Glauber dynamics of the Ising antiferromagnet in a field on the square lattice

Every site of the square lattice (each site has 4 neighbours) has a spin + or −. A configuration's weight has a factor 3/5 per bond with equal spins and 3 per +. At rate 1 each site is redrawn given the rest. Bound the generator's least nonzero decay rate Δ, for all large periodic systems whose sides are multiples of 6 cells.

All bounds and ranges are rounded outwards (lower limits down, upper ones up). The percentage width comes from the printed bounds.

Dobrushin's bound. A one-site difference between two coupled copies heals at rate 1. It spreads to a neighbour no faster than its influence, the total variation by which it changes that neighbour's law. So Δ ≥ 1 − Σ influence. Throughout, outside neighbours are treated as independent, even if shared or adjacent, which only adds cases. A site's law, as one neighbour (the partner) changes, with one row for each value of its odds:
other neighbours | odds +:− without the partner | P(+) if the partner is +, − | influence
+++ | 81:125 | 243/868, 27/52 | 675/2821
++− | 9:5 | 27/52, 3/4 | 3/13
+−− | 5:1 | 3/4, 25/28 | 1/7
−−− | 125:9 | 25/28, 625/652 | 75/1141
With the largest influences rounded up, 1 − (4·0.2393) gives Δ ≥ 0.0428.

Pairs. Minus the generator is a sum H of projectors hₓ = 1 − (conditional average over site x), which commute unless adjacent, so H² ≥ H + Σ{h,h′} over bonds. Also {h,h′} ≥ −c(h + h′), with c the two sites' maximal correlation given the rest. The largest distinct values:
their odds without each other | joint weights | c²
81:125, 81:125 | [[6561,16875], [16875,15625]] | 0.05725
So the largest c equals the largest influence, and this gains nothing on Dobrushin.

The coefficient of h may depend on the other sites, which h leaves alone. An exact check shows {h,h′} + ah + a′h′ ≥ 0 with these a, listed by the site's odds without its partner, for partner +, −:
81:125 → 0.213, 0.256; 125:9 → 0.059, 0.213; 9:5 → 0.198, 0.299; 5:1 → 0.126, 0.264
Over its bonds, a site's a add up to 4·0.213 = 0.852 amid ++++; 0.256 + 3·0.198 = 0.85 amid +++−; 2·0.299 + 2·0.126 = 0.85 amid ++−−; 0.059 + 3·0.264 = 0.851 amid +−−−; 4·0.213 = 0.852 amid −−−−. The largest possible sum is 0.852, so Δ ≥ 0.148.

Clusters. A semidefinite program shares the products in H² among the bonds and the connected sets of k sites, so that each set's Σb{h,h′} + Σah is ≥ 0 for every boundary. Then Δ ≥ 1 − Σa, summed over the sets that contain a site.
k | shapes | boundary cases | Δ ≥ (each a constant) | Δ ≥ (each a depends on the neighbours) | unknowns in the latter | seconds
2 | 1 | 10 | 0.0428 | 0.151 | 8 | 0.01
3 | 1 | 40 | 0.0532 | 0.173 | 27 | 0.06
4 | 3 | 149 | 0.0982 | 0.182 | 61 | 1
5 | 4 | 663 | 0.147 | 0.190 | 153 | 45
Without the positive products of non-neighbours, k = 5 gives 0.175.

Upper bound. Δ ≤ ⟨H²⟩/⟨H⟩ for any test function. Take Σεₓuₓ, with u = 1, −1 on +, − and ε alternating in sign. With dₓ = hₓuₓ, the ratio is 1 + 2Σ_bonds Re(ε*ε′)⟨dd′⟩/Σ_sites |ε|²⟨d²⟩. Each average lies between its extremes over all boundary conditions of a surrounding patch:
patch | ⟨d²⟩ | ⟨dd′⟩ | Δ ≤
8 sites (0.01 s) | 0.541 to 0.857 | 0.105 to 0.201 | 0.510
10 sites (0.01 s) | 0.561 to 0.85 | 0.109 to 0.192 | 0.488
14 sites (0.01 s) | 0.586 to 0.834 | 0.115 to 0.179 | 0.449
20 sites (0.3 s) | 0.656 to 0.823 | 0.121 to 0.164 | 0.412
Per cell, the last is 1 + (−4·0.121)/(0.823). So 0.190 ≤ Δ ≤ 0.412, a width of 54% of the upper bound.